Ground-state phase diagram of the 3-state Potts model on the triangular bilayer

The infinite triangular bilayer consists of the integer points (x, y, z) with z = 0 or 1, with metric R² = x² + xy + y² + z². Each site has one of 3 colours s, and H = Σ J δ(sᵢ, sⱼ), counting each pair once, with couplings labelled by symmetry class.

class | R² | example | pairs per site
1 | 1 | (0,0,0) to (1,0,0), Δz = 0 | 3
1′ | 1 | (0,0,0) to (0,0,1), Δz = ±1 | 1/2
3 | 3 | (0,0,0) to (1,1,0) | 3

Bound the ground-state energy per site, E₀, for all real J₁, J₁′ and J₃.

With spatial averages P = ⟨δ(sᵢ, sⱼ)⟩, the energy per site is E = 3J₁P₁ + (1/2)J₁′P₁′ + 3J₃P₃. An inequality that holds in every state of a small cluster can be averaged over all the cluster's symmetry images. That makes it a linear constraint on these moments in any configuration, periodic or not. Below, a, b, c, … are the values on a cluster's sites, in order, and brackets give the classes of their pairs.

On the triangle a (0,0,0), b (1,0,0), c (1,1,0) [ab, bc in class 1; ac in 3], weights 1, −1, 1 give ⟨Σ N²⟩ = 3 − 4P₁ + 2P₃ ≥ 1, or L₁ = 1 − 2P₁ + P₃ ≥ 0. Here N is the total weight of the sites of one colour, and 3 integers with a given sum have the least Σ N² when as equal as possible.
On the centred triangle a (1,−1,0), b (−1,0,0), c (0,0,0), d (0,1,0) [ac, bc, cd in 1; ab, ad, bd in 3], unit weights give ⟨Σ N²⟩ = 4 + 6P₁ + 6P₃ ≥ 4+1+1, or L₂ = −1 + 3P₁ + 3P₃ ≥ 0.
On the rhombus a (0,0,0), b (1,0,0), c (0,1,0), d (1,1,0) [ab, ac, bc, bd, cd in 1; ad in 3], unit weights give ⟨Σ N²⟩ = 4 + 10P₁ + 2P₃ ≥ 4+1+1, or L₃ = −1 + 5P₁ + P₃ ≥ 0.
On the sites of L₂, weights 1, 1, −1, 1 give ⟨Σ N²⟩ = 4 − 6P₁ + 6P₃ ≥ 1+1, or L₄ = 1 − 3P₁ + 3P₃ ≥ 0.

These, with the obvious P₁′ ≥ 0, 1 − P₁′ ≥ 0 and 1 − P₃ ≥ 0, enclose a polytope with 10 vertices. As E is linear, its least value at a vertex bounds E₀ from below.

vertex | k with Lₖ = 0 | P₁ | P₁′ | P₃ | E
I | 1 | 1 | 1 | 1 | (6J₁ + J₁′ + 6J₃)/2
II | 1 | 1 | 0 | 1 | 3J₁ + 3J₃
III | 2, 4 | 1/3 | 1 | 0 | (2J₁ + J₁′)/2
IV | 2, 4 | 1/3 | 0 | 0 | J₁
V | 3 | 0 | 1 | 1 | (J₁′ + 6J₃)/2
VI | 3 | 0 | 0 | 1 | 3J₃
VII | 1, 4 | 2/3 | 1 | 1/3 | (4J₁ + J₁′ + 2J₃)/2
VIII | 1, 4 | 2/3 | 0 | 1/3 | 2J₁ + J₃
IX | 2, 3 | 1/6 | 1 | 1/6 | (J₁ + J₁′ + J₃)/2
X | 2, 3 | 1/6 | 0 | 1/6 | (J₁ + J₃)/2

Periodic structures realize these:
I: colour 1 everywhere.
II: colour 1 where z ≡ 1 mod 2; otherwise colour 2 (2-site cell).
III: colour 1 where y ≡ 0 mod 3; colour 2 for 1; otherwise colour 3 (6-site cell).
IV: colour 1 where y − z ≡ 0 mod 3; colour 2 for 1; otherwise colour 3 (6-site cell).
V: colour 1 where x − y ≡ 0 mod 3; colour 2 for 1; otherwise colour 3 (6-site cell).
VI: colour 1 where x − y − z ≡ 0 mod 3; colour 2 for 2; otherwise colour 3 (6-site cell).
VII: colour 1 where y ≡ 0, 1 mod 4; otherwise colour 2 (8-site cell).
VIII: colour 1 where y + 2z ≡ 0, 1 mod 4; otherwise colour 2 (8-site cell).
IX: colour 1 at (0,0,0), (0,0,1); colour 2 at (0,1,0), (0,1,1); otherwise colour 3, with periods (2,0,0), (0,2,0) (8-site cell).
X: colour 1 at (0,0,0), (1,1,1); colour 2 at (0,1,0), (1,0,1); otherwise colour 3, with periods (2,0,0), (0,2,0) (8-site cell).

As all 10 are realized, the bound is always exact. A realized vertex is a ground state wherever no adjacent vertex (in brackets) is lower, for example:
IV: J₁′ ≥ 0 (III), J₁ + J₃ ≥ 0 (VIII), J₃ ≥ J₁ (X).
V: J₁ ≥ 0 (I), J₁′ ≤ 0 (VI), J₁ ≥ 5J₃ (IX).
VI: J₁ ≥ 0 (II), J₁′ ≥ 0 (V), J₁ ≥ 5J₃ (X).
VII: J₁ + 2J₃ ≥ 0 (I), J₁ + J₃ ≤ 0 (III), J₁′ ≤ 0 (VIII).
VIII: J₁ + 2J₃ ≥ 0 (II), J₁ + J₃ ≤ 0 (IV), J₁′ ≥ 0 (VII).
IX: J₁ ≥ J₃ (III), 5J₃ ≥ J₁ (V), J₁′ ≤ 0 (X).
X: J₁ ≥ J₃ (IV), 5J₃ ≥ J₁ (VI), J₁′ ≥ 0 (IX).

The last table starts from the box in which each moment has its own range, and admits the Lₖ by cluster size. It counts the region's vertices and those that a structure realizes. The searches whose results were kept took 0.2 s.

inequalities | vertices | realized | relative volume
none | 8 | 4 | 1.64
up to 3 sites | 8 | 4 | 1.23
up to 4 sites | 10 | 10 | 1.00